Two electrons in an elliptic quantum dot

Two electrons in a trap with frequencies 1 and 2 have the relative Hamiltonian H = p² + ¼[x² + 4y²] + λ/r on ℝ², in oscillator units, with λ = 2. E₁ ≤ E₂ ≤ … are its singlet levels that are odd in x and odd in y.

Bounds, including ρ, are rounded outwards (lower ones down, upper ones up). Gaps come from the printed numbers.

At λ = 0, the levels (i + ½) + 2(j + ½), with i odd and j odd, begin with 4.5 at (1, 1), 6.5 at (3, 1), 8.5 at (1, 3), 8.5 at (5, 1) and 10.5 at (3, 3). The tangent 2/r ≥ 3/2.29 − r²/2.29³ takes 0.3331 off each squared trap frequency, leaving modes 0.8166 and 1.9149. So E₁ ≥ 5.407 from 1.3100 + 1.5 × 0.8166 + 1.5 × 1.9149 and E₂ ≥ 7.040 from 1.3100 + 3.5 × 0.8166 + 1.5 × 1.9149.

Trial functions are rᵏ sin lθ exp(−0.35r²), with θ the angle from the x axis and |l| ≤ k ≤ D. H sends rᵏ to (l² − k²)rᵏ⁻² + λrᵏ⁻¹ + (1.4k + 1.4)rᵏ + (0.51 − 0.75 cos²θ)rᵏ⁺², and between l = 2, 4 and 6, cos²θ has diagonal 1/2, 1/2, 1/2 and couplings 1/4 and 1/4.

Levels rise with λ, and if Eₙ₊₁ ≥ ρ, a state with mean η < ρ and variance σ² proves Eₙ ≥ η − σ²/(ρ − η). So start from E₅ ≥ 10.5, and raise λ while the Ritz value of E₄ (D = 28) stays under that.
λ | Ritz values just below η | η − σ²/(ρ − η) | from here on
2 | 5.55, 7.37, 9.24 | 9.4230 − (6.3×10⁻¹²)/(10.5 − 9.4230) | E₄ ≥ 9.422

At λ = 2, take ρ = 9.422. On the lowest three Ritz vectors, each negative eigenvalue μ of H − ρ against (H − ρ)² gives one of Lehmann's lower bounds ρ + 1/μ, from E₃ down. E₁'s gap is relative to its Coulomb shift 1.05.
D | functions | E₃ | E₂ | E₁ | σ² for E₁ | gap | time
4 | 4 | [6.98, 10.03] | [5.52, 7.99] | ≤ 5.590 | 0.21 | – | 6 ms
6 | 9 | [7.23, 9.50] | [5.54, 7.48] | ≤ 5.550 | 0.030 | – | 9 ms
8 | 16 | [7.36, 9.37] | [5.54, 7.39] | [3.20, 5.55] | 0.0029 | 224% | 10 ms
12 | 36 | [9.06, 9.25] | [7.36712, 7.36780] | [5.5459117, 5.5459154] | 1.4×10⁻⁵ | 0.00035% | 20 ms
16 | 64 | [9.2415, 9.2436] | [7.3676984, 7.3677019] | [5.545914497, 5.545914508] | 3.9×10⁻⁸ | 1.0×10⁻⁶% | 40 ms
For E₁ alone, ρ = 7.040 would have served too. E₁'s trial state has weights 0.8714, 0.1193, 0.0088, 0.0005 in l = 2, 4, 6, 8, and under 0.0001 in each other l.